Rydberg blockade on a 20-site patch of the triangular lattice, at detuning Δ = 1

20 atoms sit on a triangular grid of spacing 1 (dots are empty):
   .   .   1   .   .
 .   2   3   4   5
   6   7   8   9  10
11  12  13  14  15
  16  17  18  19   .
 .   .  20   .   .
A radius of 1.3 blockades 43 pairs. No such pair may be doubly excited. In units of half the Rabi frequency, H = −Σ σˣᵢ − Δk on the allowed configurations, where k counts excited atoms and Δ = 1. Bound the lowest energy E₀.

Bounds, including those on Hψ/ψ, ⟨k⟩ and the cliques' levels, are rounded outwards (lower ones down, upper ones up). Widths come from the printed bounds.

Keeping the blockade only inside the cliques {1,3,4}, {2,6,7}, {5,9,10}, {8,13,14}, {11,12,16}, {15,19}, {17,18,20} enlarges the space, which can only lower the energy. Each clique is then a superatom whose drive grows as √size, with lowest level −(1 + √(1 + 4×3))/2 > −2.303 and −(1 + √(1 + 4×2))/2 = −2, so E₀ ≥ −6×2.303 − 2 = −15.818.

Off-diagonal elements are ≤ 0, so E₀ ≥ min Hψ/ψ for any ψ > 0 (Barta). The N(k) configurations with k excitations leave at most F(k) atoms free to be excited. Take ψ = 0.8ᵏ. Then Hψ/ψ (last column) is lowest for an excited set that leaves the most free:
k | N | such a set | its free atoms | F | −k/0.8 − k − 0.8F ≥
0 | 1 | {} | {1…20} | 20 | −16
1 | 20 | {1} | {2,5…20} | 17 | −15.85
2 | 147 | {1,2} | {5,8…20} | 14 | −15.7
3 | 504 | {1,2,5} | {8,11…20} | 11 | −15.55
4 | 850 | {1,2,5,8} | {11,12,15…20} | 8 | −15.4
5 | 694 | {1,2,5,8,15} | {11,12,16,17,18,20} | 6 | −16.05
6 | 261 | {1,2,5,8,11,15} | {17,18,20} | 3 | −15.9
7 | 38 | {1,2,5,8,11,15,17} | {} | 0 | −15.75
So this ψ gives E₀ ≥ −16.05. From above, ψ = 0.85ᵏ weights the rows by N×0.7225ᵏ ≈ 1, 14.5, 76.7, 190, 232, 137, 37.1, 3.91. The unrounded weights give ⟨k⟩ ≥ 3.756, so E₀ ≤ −(1 + 2/0.85)⟨k⟩ ≤ −12.59.

Now let ψ be any function of k. Barta gives E₀ ≥ −15.75 if every ratio r(k) = ψ(k+1)/ψ(k) has F(k)r(k) ≤ 15.75 − k − k/r(k−1). Rounding each down:
  r(0) = 15.75/20 → 0.787
  r(1) = (15.75 − 1 − 1/0.787)/17 → 0.792
  r(2) = (15.75 − 2 − 2/0.792)/14 → 0.801
  r(3) = (15.75 − 3 − 3/0.801)/11 → 0.818
  r(4) = (15.75 − 4 − 4/0.818)/8 → 0.857
  r(5) = (15.75 − 5 − 5/0.857)/6 → 0.819
  r(6) = (15.75 − 6 − 6/0.819)/3 → 0.807
and finally 15.75 − 7 − 7/0.807 ≈ 0.076 ≥ 0. This is a tridiagonal eigenproblem with squared off-diagonals (k+1)F(k) = 20, 34, 42, 44, 40, 36, 21. Rayleigh's upper bound replaces F(k) by its mean (k+1)N(k+1)/N(k), giving 20, 2²×147/20 ≈ 29.4, 3²×504/147 ≈ 30.9, 4²×850/504 ≈ 27.0, 5²×694/850 ≈ 20.4, 6²×261/694 ≈ 13.5, 7²×38/261 ≈ 7.13.

Or each excited atom brings its own factor:
atoms | neighbours | factor | true occupation ≈
1, 20 | 1: {3,4} | 0.88 | 0.60
2, 19 | 2: {3,6,7} | 0.92 | 0.44
5, 16 | 5: {4,9,10} | 0.83 | 0.37
10, 11 | 10: {5,9,15} | 0.76 | 0.20
6, 15 | 6: {2,7,11,12} | 0.83 | 0.16
3, 18 | 3: {1,2,4,7,8} | 0.73 | 0.04
4, 17 | 4: {1,3,5,8,9} | 0.7 | 0.04
7, 14 | 7: {2,3,6,8,12,13} | 0.5 | 0.02
8, 13 | 8: {3,4,7,9,13,14} | 0.88 | 0.28
9, 12 | 9: {4,5,8,10,14,15} | 0.73 | 0.05
Of the 2515 configurations, none is worse than the first of these three:
  none excited, all free: −4×0.88 − 2×0.92 − 4×0.73 − 2×0.7 − 4×0.83 − 2×0.5 − 2×0.76 ≥ −15.520
  {1,2,5,8,11,15,17} excited, none free: −7 − 2/0.88 − 1/0.92 − 2/0.83 − 1/0.76 − 1/0.7 ≥ −15.514
  {1,2,5,8,12,15,18} excited, none free: −7 − 2/0.88 − 1/0.92 − 2/0.83 − 2/0.73 ≥ −15.510
So E₀ ≥ −15.520, against −16.05 with one factor.

Barta's and Rayleigh's bounds, each optimized separately, with parameters counted after symmetry and widths relative to the 6.4518 that driving provably gains below −7:
  ψ(k), from the two tridiagonal eigenvalues (7 parameters): [−15.7422, −12.6756], 48%
  a factor per excited atom (10 parameters): [−15.5116, −13.3613], 33%
  × a function of k (16 parameters, 0.1 s): [−14.9130, −13.3699], 24%
  × a factor per free atom (25 parameters, 0.3 s): [−13.9092, −13.4395], 7.3%
  × pair factors at distance 2 in the blockade graph (52 parameters, 1 s): [−13.7123, −13.4450], 4.1%
  eigenvector (all 2515 configurations): [−13.4519, −13.4518]

Eigenvectors also give E₀ ≥ −12.3989 at Δ = 0.75 and −14.5963 at 1.25. By concavity in Δ, the ground state's ⟨k⟩ lies between 4(13.4518 − 12.3989) = 4.2116 and 4(14.5963 − 13.4518) = 4.578.